A pentagon in the magnetic field B = 8

The vertices are (0, 0), (2, 0), (2, 1), (1, 2) and (0, 1). Bound the lowest eigenvalue λ₁ of the continuum (−i∇ − A)², with curl A = B and hard walls.

Bounds, including that on |A|, are rounded outwards (lower ones down, upper ones up). Percentages come from the printed bounds.

The flux is 8×3/2π = 3.82 quanta. Take A = B(−0.4y + 0.2, 0.6x − 0.6).

corner | A/B | squared
(0, 0) | (0.2, −0.6) | 0.4
(2, 0) | (0.2, 0.6) | 0.4
(2, 1) | (−0.2, 0.6) | 0.4
(1, 2) | (−0.6, 0) | 0.36
(0, 1) | (−0.2, −0.6) | 0.4

So |A| ≤ 0.633B, and by the triangle inequality no √λₙ moves faster than 0.633 per unit of B. If the bound so carried for level n exceeds Ritz value n − 1, Lehmann–Goerisch restores tight lower bounds below n. Each step thus spends at least one level. At B = 0, where Lehmann–Goerisch starts the chain from Liu's bound on a higher level, 6.6208 ≤ λ₁ ≤ 6.6209. Each row carries one bound to the next field, checks it against the Ritz value below it, and encloses λ₁ there.

at the old B | new B | carried bound | Ritz | λ₁
λ₂₈ ≥ 135.3 | 0.05 | (√135.3 − 0.03165)² ≥ 134.5 | λ₂₇ ≤ 130.2 | 6.620 to 6.621
λ₂₄ ≥ 126.4 | 0.2 | (√126.4 − 0.09495)² ≥ 124.2 | λ₂₃ ≤ 120.6 | 6.622 to 6.623
λ₂₃ ≥ 119.4 | 0.3 | (√119.4 − 0.0633)² ≥ 118.0 | λ₂₂ ≤ 115.4 | 6.625 to 6.626
λ₂₂ ≥ 114.3 | 0.5 | (√114.3 − 0.1266)² ≥ 111.6 | λ₂₁ ≤ 106.7 | 6.632 to 6.633
λ₂₁ ≥ 105.5 | 0.8 | (√105.5 − 0.1899)² ≥ 101.6 | λ₂₀ ≤ 99.77 | 6.651 to 6.652
λ₂₀ ≥ 98.91 | 0.85 | (√98.91 − 0.03165)² ≥ 98.28 | λ₁₉ ≤ 97.24 | 6.655 to 6.656
λ₁₈ ≥ 95.66 | 0.9 | (√95.66 − 0.03165)² ≥ 95.04 | λ₁₇ ≤ 93.84 | 6.659 to 6.660
λ₁₇ ≥ 93.16 | 1.5 | (√93.16 − 0.3798)² ≥ 85.97 | λ₁₆ ≤ 85.27 | 6.727 to 6.728
λ₁₆ ≥ 84.49 | 1.9 | (√84.49 − 0.2532)² ≥ 79.89 | λ₁₅ ≤ 78.99 | 6.791 to 6.792
λ₁₅ ≥ 78.48 | 2.35 | (√78.48 − 0.28485)² ≥ 73.51 | λ₁₄ ≤ 73.04 | 6.882 to 6.883
λ₁₃ ≥ 71.30 | 2.65 | (√71.30 − 0.1899)² ≥ 68.12 | λ₁₂ ≤ 67.43 | 6.952 to 6.953
λ₁₂ ≥ 67.19 | 3.4 | (√67.19 − 0.47475)² ≥ 59.63 | λ₁₁ ≤ 58.99 | 7.164 to 7.165
λ₁₁ ≥ 58.83 | 3.6 | (√58.83 − 0.1266)² ≥ 56.90 | λ₁₀ ≤ 56.67 | 7.228 to 7.230
λ₁₀ ≥ 56.14 | 4.05 | (√56.14 − 0.28485)² ≥ 51.95 | λ₉ ≤ 51.63 | 7.387 to 7.388
λ₉ ≥ 51.39 | 4.7 | (√51.39 − 0.41145)² ≥ 45.66 | λ₈ ≤ 45.10 | 7.647 to 7.648
λ₈ ≥ 45.00 | 5.3 | (√45.00 − 0.3798)² ≥ 40.04 | λ₇ ≤ 39.57 | 7.917 to 7.918
λ₇ ≥ 39.51 | 5.5 | (√39.51 − 0.1266)² ≥ 37.93 | λ₆ ≤ 37.72 | 8.014 to 8.015
λ₆ ≥ 37.52 | 6.8 | (√37.52 − 0.8229)² ≥ 28.11 | λ₅ ≤ 27.87 | 8.715 to 8.716
λ₄ ≥ 27.42 | 8 | (√27.42 − 0.7596)² ≥ 20.04 | λ₃ ≤ 18.80 | 9.46696 to 9.46707

After 19 steps with 561 quintic functions (7.9 s), 9.46696 ≤ λ₁ ≤ 9.46707, a width of 0.0039% of the magnetic shift, which is about 9.46707 − 6.6208 = 2.84627. Also 13.10 ≤ λ₂ ≤ 13.11 and 18.78 ≤ λ₃ ≤ 18.80. The Landau bound λ₁ ≥ B reaches 85% of λ₁, and the diamagnetic bound, which is the field-free 6.6208, reaches 70%. Uncertified, the field-free state has the position covariance C ≈ [0.111, 0; 0, 0.0885], so its shift B² det C/tr C ≈ 3.15 in the best linear gauge is 1.11 times the true one.